The best shape of cluster for the extended Hubbard model on the ladder with unequal legs at n = 1/2

Spin-½ electrons move on an infinite one-dimensional lattice with sites A and B in each cell. Each cell's bonds, with the far end's cell offset in brackets, are of three types:
  α (one leg): A–A(1), with t = 1, V = 1
  β (the other leg): B–B(1), with t = 0.7, V = 0.7
  γ (rungs): A–B, with t = 0.5, V = 0.5
Each site has three bonds.

  H = Σ_bonds [−t T_ij + V n_i n_j] + Σ_sites U d_i,

with T_ij = Σ_σ (c†_iσ c_jσ + h.c.), n_i = n_i↑ + n_i↓ and d_i = n_i↑ n_i↓. Here U = 4. There are n = 1/2 electrons per site, or 1 per cell, and e is the ground-state energy per site.

Which of these clusters of five sites gives the highest lower bound on e? Sites are named by position, so B1 is site B of cell 1.
  (a) A0 A1 B1 B2 B3
  (b) A0 A1 A2 B2 B3
  (c) A0 B0 A1 B1 B2
  (d) A0 B0 A1 B1 A2

Bounds are rounded outwards (lower ones down, upper ones up). Gaps come from the printed numbers.

Averaging a ground state over the lattice's symmetries keeps its energy and gives equivalent terms equal means. So if a cluster operator h has the same total coefficient, for each type of term, as one cell of H − μ Σ n_i, then 2e − μ = ⟨h⟩, which is at least the lowest level λ of h over all sectors of particle number and Sᶻ. Each bound has its own best μ, and a cluster's means refer to a mixture of the lowest states of h with the right density. A cell has one α bond, one β bond and one γ bond, so with the sites numbered as listed, equal weights are:
cluster | bonds | shape | weight of a bond (α, β, γ) | of a site (A, B)
(a) | α 12, β 34 45, γ 23 | path | 1, 1/2, 1 | 1/2, 1/3
(b) | α 12 23, β 45, γ 34 | path | 1/2, 1, 1 | 1/3, 1/2
(c) | α 13, β 24 45, γ 12 34 | 4-ring, one dangling site | 1, 1/2, 1/2 | 1/2, 1/3
(d) | α 13 35, β 24, γ 12 34 | 4-ring, one dangling site | 1/2, 1, 1/2 | 1/3, 1/2

Upper bounds come from trial states. Uncorrelated sites, filled at random so as to minimize just the on-site terms, have energy 0.275. A Hartree–Fock state in a quadrupled cell (local spins up to 0.20, hardly any net spin) gives e ≤ −0.4420. Matrix-product states of bond dimension 16, 40 and 100 give e ≤ −0.4837, −0.4981 and −0.5026. A gap is the distance from a lower bound to −0.5026, relative to the energy 0.275 + 0.5026 = 0.7776 gained over the uncorrelated sites.

Each bound is at its best μ. N lists the particle numbers in one optimal mixture, with uncertified probabilities.
cluster | equal weights | optimized weights | gap | N | seconds
(a) | −0.8108 | −0.7997 | 38% | 2 (0.55), 3 (0.45) | 0.2
(b) | −0.7797 | −0.7674 | 34% | 2 (0.50), 3 (0.50) | 0.2
(c) | −0.7737 | −0.7618 | 33% | 2 (0.54), 3 (0.46) | 0.2
(d) | −0.7415 | −0.7283 | 29% | 2 (0.51), 3 (0.49) | 0.2

Cluster (d) is best either way. Here a cluster with more bonds always gives the better optimized bound. Reweighting helps (d) most, by 0.0132.

The weights of (a), at μ = −0.01, round to
  h = −T_12 − 0.43 T_34 − 0.27 T_45 − 0.5 T_23 + 1.14 d_1 + 2.86 d_2 + 2.14 d_3 + 1.4 d_4 + 0.46 d_5 + n_1 n_2 + 0.33 n_3 n_4 + 0.37 n_4 n_5 + 0.5 n_2 n_3 + 0.04 n_1 − 0.03 n_2 + 0.02 n_3 + 0.03 n_4 − 0.04 n_5.
With 0, 1, 2, … electrons the lowest levels are about 0.00, −1.13, −1.590, −1.588, −1.31, −0.52, 0.65, 3.19, 6.31, 10.58, 16.84. The proved minimum gives e ≥ [−1.5904 − 0.01]/2 = −0.8002. A separate certificate, not shown, has less rounded coefficients, and its own minimum over all particle numbers gives −0.7997.

The weights of (c), at μ = 0.37, round to
  h = −T_13 − 0.13 T_24 − 0.57 T_45 − 0.12 T_12 − 0.38 T_34 + 1.71 d_1 + 2.29 d_3 + 0.52 d_2 + 2.59 d_4 + 0.89 d_5 + n_1 n_3 + 0.71 n_2 n_4 − 0.01 n_4 n_5 + 0.16 n_1 n_2 + 0.34 n_3 n_4 − 0.17 n_1 − 0.2 n_3 − 0.46 n_2 − 0.13 n_4 + 0.22 n_5.
The levels are about 0.00, −1.28, −1.895, −1.892, −1.67, −1.16, −0.42, 1.74, 5.22, 9.79, 15.32. The proved minimum gives e ≥ [−1.8947 + 0.37]/2 ≥ −0.7624. A separate certificate with less rounded coefficients gives −0.7618.

For (d), at μ = 0.25, h is the sum over rows of the coefficient times the average of the operators.
operators | equal share | mean at equal shares (uncertified) | optimized coefficient, rounded
T_ij on α bonds, total −1:
  T_13 | 1/2 | 0.93 | −0.24
  T_35 | 1/2 | 0.94 | −0.76
T_ij on γ bonds, total −0.5:
  T_12 | 1/2 | 0.56 | −0.17
  T_34 | 1/2 | 0.53 | −0.33
d_i on A, total 4:
  d_1 | 1/3 | 0.01 | 0.64
  d_3 | 1/3 | 0.05 | 2.52
  d_5 | 1/3 | 0.01 | 0.84
d_i on B, total 4:
  d_2 | 1/2 | 0.01 | 1.76
  d_4 | 1/2 | 0.01 | 2.24
n_i n_j on α bonds, total 1:
  n_1 n_3 | 1/2 | 0.11 | 0.84
  n_3 n_5 | 1/2 | 0.13 | 0.16
n_i n_j on γ bonds, total 0.5:
  n_1 n_2 | 1/2 | 0.18 | 0.14
  n_3 n_4 | 1/2 | 0.23 | 0.36
n_i on A, total −0.25:
  n_1 | 1/3 | 0.45 | −0.43
  n_3 | 1/3 | 0.56 | −0.1
  n_5 | 1/3 | 0.49 | 0.28
n_i on B, total −0.25:
  n_2 | 1/2 | 0.51 | −0.08
  n_4 | 1/2 | 0.49 | −0.17
The terms that leave no choice add −0.7 T_24 + 0.7 n_2 n_4.
The levels are about 0.00, −1.05, −1.707, −1.706, −1.32, −0.67, 0.15, 2.85, 5.97, 10.38, 15.80. The proved minimum gives e ≥ [−1.7066 + 0.25]/2 = −0.7283. Equal weights let ⟨n_3⟩ exceed ⟨n_1⟩ by 0.11, and the optimum brings both to about 0.49.

The gap 0.2257 of (d) splits among the terms of H by the difference of their uncertified means:
term | coefficient per site | mean in the bound | in the best trial state | part of the gap
T_ij on α bonds | −0.5 | 0.9103 | 0.7742 | 0.0681
T_ij on β bonds | −0.35 | 0.9917 | 0.7111 | 0.0982
T_ij on γ bonds | −0.25 | 0.4988 | 0.4661 | 0.0082
d_i on A | 2 | 0.0240 | 0.0227 | −0.0026
d_i on B | 2 | 0.0115 | 0.0138 | 0.0046
n_i n_j on α bonds | 0.5 | 0.1178 | 0.1507 | 0.0165
n_i n_j on β bonds | 0.35 | 0.0487 | 0.1443 | 0.0335
n_i n_j on γ bonds | 0.25 | 0.2070 | 0.2043 | −0.0007
These approximate parts add up to 0.2258.

Two shapes can share H, each adding its own λ. Pairing (d) with (c) gives −0.6924 and with (a) −0.7049, and pairing it with (b) gains nothing at this precision.

Result: −0.6924 ≤ e ≤ −0.5026, a gap of 24%. The lower bound comes from pairing (d) with (c), by a separate certificate that is not shown. The best mean-field energy found, −0.4420, is too high by 0.0606 to 0.2504.

With U and V tripled, the optimized bounds become (a) −0.5498, (b) −0.4919, (c) −0.5257 and (d) −0.4560, so the lead is unchanged.